Sums of squares for a spin-½ chain with XXZ, XZX and X terms

Each site n ∈ ℤ has a spin ½, with Pauli matrices Xₙ, Yₙ, Zₙ, and

H = Σₙ [−XₙXₙ₊₁Zₙ₊₂ + XₙZₙ₊₁Xₙ₊₂ − 0.25 Xₙ].

Bound the ground-state energy per site, e, by writing H as a constant plus squares.

Bounds are rounded outwards (lower ones down, upper ones up), but values after ≈ are rounded to the nearest. Gaps come from the printed numbers.

Term by term, e ≥ −2.25. Anticommuting terms do better, with a term shared among its translates where that helps: (X₁Z₂X₃ − 0.25X₂)² = 1.0625 and (−(1/3)X₁X₂Z₃ − (1/3)X₂X₃Z₄ − (1/3)X₃X₄Z₅)² = 1/3, so e ≥ −√1.0625 − √(1/3) ≥ −1.609.

A square A†A has a nonnegative mean, and a Pauli string's lies in [−1, 1]. Write ≃ for equality once summed over translates.
A = 10 − X₂ − X₁Z₂ + 7X₁Z₂X₃ − 7X₂X₃Z₄ has A†A = 200 − 20X₂ − 14X₃ − 20X₁Z₂ + 14X₃Z₄ + 140X₁Z₂X₃ − 140X₂X₃Z₄ ≃ 200 − 34X₁ − 6X₁Z₂ − 140X₁X₂Z₃ + 140X₁Z₂X₃.
The summand of H is then ≃ (1/140) A†A − 10/7 − (1/140) X₁ + (3/70) X₁Z₂, so e ≥ −10/7 − 1/140 − 3/70 = −207/140 ≈ −1.4786.

A better choice:
B = 11 − 2X₃ − 2X₂Z₃ + Y₂Y₃ − Y₁Y₃ + 9X₂Z₃X₄ − 6X₃X₄Z₅ has B†B = 248 − 44X₃ − 36X₄ − 2Y₁Y₂ − 44X₂Z₃ + 22Y₂Y₃ − 4Z₂X₃ + 24X₄Z₅ − 22Y₁Y₃ + 198X₂Z₃X₄ + 18Z₂X₃X₄ − 132X₃X₄Z₅ ≃ 248 − 80X₁ − 20X₁Z₂ + 20Y₁Y₂ − 4Z₁X₂ − 22Y₁Y₃ − 132X₁X₂Z₃ + 198X₁Z₂X₃ + 18Z₁X₂X₃.
C = 12 + X₂Z₃ + Y₂Y₃ + Y₁Y₃ − 7X₁X₂Z₃ − 3X₃X₄Z₅ + 8X₃Z₄X₅ has C†C = 269 − 14X₁ + 2Y₁Y₂ + 24X₂Z₃ + 24Y₂Y₃ + 2Z₂X₃ − 48Y₄Y₅ + 24Y₁Y₃ − 168X₁X₂Z₃ − 14X₁Z₂X₃ − 14Z₁X₂X₃ − 72X₃X₄Z₅ + 192X₃Z₄X₅ ≃ 269 − 14X₁ + 24X₁Z₂ − 22Y₁Y₂ + 2Z₁X₂ + 24Y₁Y₃ − 240X₁X₂Z₃ + 178X₁Z₂X₃ − 14Z₁X₂X₃.
The summand of H is then ≃ (1/376) B†B + (1/376) C†C − 11/8 − (1/94) X₁Z₂ + (1/188) Y₁Y₂ + (1/188) Z₁X₂ − (1/188) Y₁Y₃ − (1/94) X₁X₂Z₃ − (1/94) Z₁X₂X₃, so e ≥ −535/376 ≈ −1.4229, after subtracting the sizes of the leftover strings.

Matrix-product states of bond dimension χ give e ≤ −1.132 (χ = 2), −1.204 (χ = 4), −1.219 (χ = 8) and −1.222 (χ = 16 to 32). From its unrounded means, the best has ⟨B†B⟩ = 26.6 and ⟨C†C⟩ = 34.6. With their weights these contribute 0.071 + 0.092 = 0.163 to its excess of about 0.201 over −535/376, and the leftover strings the rest. The best product state found has −0.783, which puts the correlation energy at about 0.439. Gaps to −1.222 below are fractions of that.

A semidefinite program finds the best squares built from all strings, of limited length, in a window of sites, with leftover terms of H bounded by their size:

most factors | most sites spanned | window | strings | e ≥ | gap | time
1 | 1 | 4 | 13 | −2.25 | 234% | 0.02 s
1 | 1 | 12 | 37 | −2.25 | 234% | 0.03 s
2 | 2 | 4 | 40 | −1.433 | 48% | 0.04 s
2 | 2 | 10 | 112 | −1.423 | 46% | 0.4 s
2 | 3 | 6 | 100 | −1.343 | 28% | 0.3 s
3 | 3 | 4 | 112 | −1.342 | 27% | 0.2 s
3 | 3 | 6 | 208 | −1.341 | 27% | 2 s
2 | 3 | 10 | 184 | −1.317 | 22% | 3 s

So −1.317 ≤ e ≤ −1.222. The lower bound comes from the row (2, 3, 10), by a separate certificate that is not printed.

uncertified mean | best row's optimum | trial state
XₙXₙ₊₁Zₙ₊₂ | 0.502 | 0.366
XₙZₙ₊₁Xₙ₊₂ | −0.796 | −0.839
Xₙ | 0.074 | 0.068
XₙZₙ₊₁ | −0.023 | −0.042
YₙYₙ₊₁ | −0.448 | −0.362
ZₙXₙ₊₁ | −0.047 | −0.061
YₙYₙ₊₂ | 0.089 | 0.081
ZₙXₙ₊₁Xₙ₊₂ | 0.405 | 0.357